Error bounds on the spatial extent of carbonyl sulfide

Carbonyl sulfide, OCS, is linear, in the order O–C–S along z. It has O–C = 1.16 Å and C–S = 1.57 Å. Ĥ is the Coulomb Hamiltonian of 16 electrons (14 more are frozen) in 11 orbitals: 6σ² 7σ² 8σ² 2π⁴ 9σ² 3π⁴ of Hartree–Fock (RHF) in cc-pVDZ, and the lowest 3 of the 4 virtual combinations closest to the STO-3G space. Its rounded integrals define a finite-basis problem, not the continuum one. Energies are in mEh, with totals counted from E(RHF) = −510.290 Eh. The Fock levels are 6σ −1510 (66% on O), 7σ −1090 (56% on S), 8σ −780 (82% on O), 2π −657 (60% on O), 9σ −632 (73% on S), 3π −417 (78% on S), 4π 207 (60% on C) and 10σ 384 (51% on S). Percentages are uncertified weights of orbitals on atoms and, below, of vectors in excitations i → a of the RHF determinant (only the largest are listed).

ψ is the lowest of 2377 ¹A₁ states (in C₂v), and A is the spatial extent, Σr² over the 16 active electrons, about the centre of nuclear charge (in a₀²). Operators are projected on these states. Enclose ⟨A⟩ in ψ from the means E, a and standard deviations σ, Δ of Ĥ, A in trial states φ: Ritz vectors in the Hartree–Fock determinant's Krylov spaces. A sharp floor under the second level may be used. Bounds are rounded outwards. Widths are taken from the printed bounds; other table entries, intermediate steps and diagnostics use unrounded values.

As an exception, ratios quoted in the text come from the printed numbers. Bounds on sin θ are rounded up, and the worst-case cos θ down.

The one-electron matrix of A has the rounded eigenvalues 2.06, 3.78 (×2), 3.91, 6.58, 8.26 (×2), 11.58, 11.81 (×2), 15.74. Filling the unrounded ones from either end with 8 pairs gives A₋ = 96.3 ≤ A ≤ A₊ = 155.9. Shell by shell, RHF gives 2×8.204 (6σ) + 2×3.904 (7σ) + 2×13.027 (8σ) + 4×9.100 (2π) + 2×9.224 (9σ) + 4×8.646 (3π) ≈ 139.70. The determinant's Δ² = 4×3.20² (2π → 4π) + 2×2.29² (8σ → 10σ) + 2×2.04² (9σ → 10σ) + … ≈ 7.79², and its σ² = 411² is 35% 2π² → 4π², 15% 3π² → 4π² and 11% 9σ 3π → 4π 10σ. The second ¹A₁ level (86% 3π → 4π), rounded down, is β = 172. A verified Cholesky factorization of Ĥ − β plus a rank-one term proves that only ψ lies below it (this step needs the whole matrix, and is not timed below).

Write ψ = φ cos θ + χ sin θ, with χ ⊥ φ. Any admixture of levels above β adds to the spread of φ's energy, so (Temple, Eckart) tan θ ≤ σ/(β − E), which for Krylov 2 is 203.1/(172 + 90.0): at worst, sin θ = 0.613 and cos θ = 0.7900. If B ⪰ 0 has mean b in φ, Cauchy–Schwarz gives ⟨B⟩ ≥ ⟨ψ|B|φ⟩²/b ≥ (b cos θ − Δ sin θ)²/b for a positive bracket (Weinhold). Here a = 139.49 and Δ = 6.781. For B = A − 96.3 the bracket is 43.19×0.7900 − 6.781×0.613 = 29.96, so ⟨A⟩ ≥ 96.3 + 29.96²/43.19 ≈ 117. For B = 155.9 − A the bracket is 16.41×0.7900 − 6.781×0.613 = 8.81, so ⟨A⟩ ≤ 155.9 − 8.81²/16.41 ≈ 151.2.

The same steps for each trial state, with the milliseconds taken to find it, give:
φ | dimension | ms | E | σ | a | Δ | sin θ ≤ | lower | upper
RHF | 1 | <0.1 | 0.0 | 411 | 139.70 | 7.79 | 0.923 | 98.4 | A₊
Krylov 2 | 2 | 9 | −90.0 | 203 | 139.49 | 6.78 | 0.613 | 117.1 | 151.2
Krylov 4 | 4 | 22 | −107.7 | 73.5 | 139.12 | 6.50 | 0.255 | 133.2 | 143.3
Krylov 6 | 6 | 35 | −109.8 | 33.2 | 138.87 | 6.53 | 0.117 | 136.7 | 140.6
Krylov 8 | 8 | 45 | −110.3 | 15.6 | 138.74 | 6.56 | 0.0552 | 137.8 | 139.6
Krylov 12 | 12 | 66 | −110.4 | 3.76 | 138.73 | 6.54 | 0.0134 | 138.54 | 138.91
Krylov 16 | 16 | 95 | −110.4 | 0.588 | 138.745 | 6.54 | 0.00209 | 138.717 | 138.773
Krylov 24 | 24 | 140 | −110.4 | 0.00427 | 138.74427 | 6.54 | 1.52×10⁻⁵ | 138.74407 | 138.74447

The RHF value, 139.699437, is first excluded by Krylov 8, and Krylov 24 proves that correlation in this space lowers ⟨A⟩ by 0.95496 to 0.95537 a₀². The width at Krylov 24 is 0.042% of 0.955, the distance from RHF's 139.699 to the uncertified true 138.744.

Diagonalization (uncertified) gives E₀ = −110.44 and ⟨A⟩ = 138.744262, and locates the slack. For some of the trial states, the table compares the bound on sin θ that an exact E₀ would allow with the true value, and then shows what the error χ is made of and how much it changes ⟨A⟩:
φ | E − E₀ | Eckart's √((E − E₀)/(β − E₀)) | true sin θ | χ | unsigned cosine of χ and (A − a)φ | linear term, sin 2θ ⟨χ, Aφ⟩ | ⟨A⟩ − a
Krylov 2 | 20 | 0.27 | 0.13 | 38% doubles | 0.40 | −0.73 | −0.75
Krylov 4 | 2.8 | 0.099 | 0.060 | 58% singles | 0.48 | −0.37 | −0.38
Krylov 6 | 0.62 | 0.047 | 0.031 | 70% singles | 0.30 | −0.12 | −0.12
Krylov 8 | 0.14 | 0.023 | 0.015 | 79% singles | 0.049 | 0.0095 | 0.0090
Krylov 12 | 0.0076 | 0.0052 | 0.0032 | 74% singles | 0.36 | 0.015 | 0.015

At Krylov 4, the bound on sin θ is 4.2 times the truth: it allows for an error only 282 above E₀, while the root-mean-square excitation is 1230.

With Krylov 24's sin θ ≤ 1.52×10⁻⁵, other observables are bounded too:
observable | range | RHF | a | Δ | lower | upper
electric field gradient at S, Σq(3z² − r²)/r⁵ over all other charges q, about that nucleus (in a.u.) | [−12.1, 9] | 1.9835 | 1.58186 | 4.63 | 1.58172 | 1.58201
dipole moment μ_z, Σqz over all charges q, about the centre of nuclear charge (in D) | [−43.7, 41.8] | 0.5301 | 0.50922 | 7.16 | 0.50900 | 0.50944

Varying O–C, with new orbitals, Krylov 24 gives:
O–C | β − E | σ | sin θ ≤ | range | a | Δ | lower | upper
1.00 Å | 347 | 0.00171 | 4.94×10⁻⁶ | [91.1, 143.6] | 128.22434 | 5.96 | 128.22428 | 128.22441
1.16 Å | 282 | 0.00427 | 1.52×10⁻⁵ | [96.3, 155.9] | 138.74427 | 6.54 | 138.74407 | 138.74447
1.40 Å | 218 | 0.00996 | 4.57×10⁻⁵ | [102.5, 176.5] | 155.2882 | 7.72 | 155.2874 | 155.2890
1.60 Å | 179 | 0.0253 | 0.000141 | [108.4, 195.8] | 169.8067 | 8.84 | 169.8041 | 169.8092
1.90 Å | 126 | 0.173 | 0.00138 | [118, 228] | 192.951 | 10.2 | 192.922 | 192.980

So ⟨A⟩ rises at each step from 1.00 Å to 1.90 Å.